A particle in a convex heptagon

The vertices are A(0, 0), B(5, 0), C(6, 2), D(7, 7), E(2, 5), F(1, 4) and G(0, 1). Bound the lowest eigenvalue λ of the continuum −∇² with hard walls.

Bounds are rounded outwards (lower ones down, upper ones up), and mean energies are rounded up. Gaps and errors come from the printed bounds.

Each side has a linear function d that vanishes on it, and a point's distance from it is d/|∇d|.

side | function | length | value at (7/2, 5/2) | length/distance
AB | d₁ = y | 5 | 5/2 | 2
BC | d₂ = y + 10 − 2x | √5 | 11/2 | 10/11
CD | d₃ = y + 28 − 5x | √26 | 13 | 2
DE | d₄ = 2x + 21 − 5y | √29 | 31/2 | 58/31
EF | d₅ = x + 3 − y | √2 | 4 | 1/2
FG | d₆ = 3x + 1 − y | √10 | 9 | 10/9
GA | d₇ = x | 1 | 7/2 | 2/7

The area is S = 31.5, the perimeter P = 23.297, and the last column adds up to Q = 8.6769. As d₁ + d₂ + 2d₅ = 16, the inradius is R ≤ 16/(1 + √5 + 2√2) ≤ 2.639. With j = 2.4048255… the first zero of J₀, the classical inequalities for convex regions give:

name | inequality | bound
Hersch | λ ≥ (π/2R)² | 0.3542
Makai | λ ≥ (πP/4S)² | 0.3374
Faber–Krahn | λ ≥ πj²/S | 0.5767
Pólya–Szegő | λ ≤ j²Q/2S | 0.7966
Pólya | λ ≤ (πP/2S)² | 1.350

Next, |∇ψ|² = (∂yψ)² + (∂xψ)². The longest chords in these directions are (31/5)×(0, 1) (between B and (5, 31/5)) and (17/3)×(1, 0) (between C and (1/3, 2)). On a chord t×v, the squared derivative along v costs at least π²/t², so λ ≥ π²(25/961 + 9/289) ≥ 0.5641.

Barta's bound is the infimum of −∇²φ/φ for a positive φ. With φ = d₁^0.9 d₂^0.1 d₃^0.9 d₄^0.9 d₅^0.1 d₆^0.2 d₇^0.7 that ratio is

0.09/d₁² + 0.45/d₂² + 2.34/d₃² + 2.61/d₄² + 0.18/d₅² + 1.6/d₆² + 0.21/d₇² − 0.18/(d₁d₂) − 1.62/(d₁d₃) + 8.1/(d₁d₄) + 0.18/(d₁d₅) + 0.36/(d₁d₆) − 1.98/(d₂d₃) + 1.62/(d₂d₄) + 0.06/(d₂d₅) + 0.28/(d₂d₆) + 0.28/(d₂d₇) + 24.3/(d₃d₄) + 1.08/(d₃d₅) + 5.76/(d₃d₆) + 6.3/(d₃d₇) − 1.26/(d₄d₅) − 3.96/(d₄d₆) − 2.52/(d₄d₇) − 0.16/(d₅d₆) − 0.14/(d₅d₇) − 0.84/(d₆d₇).

Exact Bernstein coefficients on 16 triangles show it to be at least 0.478. At (2.8, 2.8), where d = (2.8, 7.2, 16.8, 12.6, 3, 6.6, 2.8), it is 0.4791. This bound is below Faber–Krahn's.

Crouzeix–Raviart elements prove λ₂ ≥ 1.40, so Temple's bound is mean − variance/(1.40 − mean). The trial states are d₁d₂d₃d₄d₅d₆d₇ times a polynomial. The mean energy and variance below belong to the polynomial that is best for Temple, and Rayleigh's upper bound has its own.

degree | terms | mean | variance | Temple | Rayleigh | gap/Rayleigh | time
0 | 1 | 0.8418 | 0.647 | no bound | 0.8418 | – | 6 ms
1 | 3 | 0.8034 | 0.527 | no bound | 0.8017 | – | 7 ms
2 | 6 | 0.7367 | 0.4173 | 0.1075 | 0.7124 | 85% | 9 ms
4 | 15 | 0.72493 | 0.3422134 | 0.2179 | 0.6851 | 68% | 10 ms
6 | 28 | 0.7147 | 0.2873 | 0.2954 | 0.6761 | 56% | 30 ms
8 | 45 | 0.71012 | 0.24251 | 0.3585 | 0.6727 | 47% | 40 ms

Lehmann–Goerisch with 961 quintic finite-element functions gives 0.6697289 ≤ λ ≤ 0.6697293. Measured from the latter, Temple's error at degree 8 is about 100 times Rayleigh's. At C, with 164.7°, ψ grows as r^1.09, but these polynomials as r².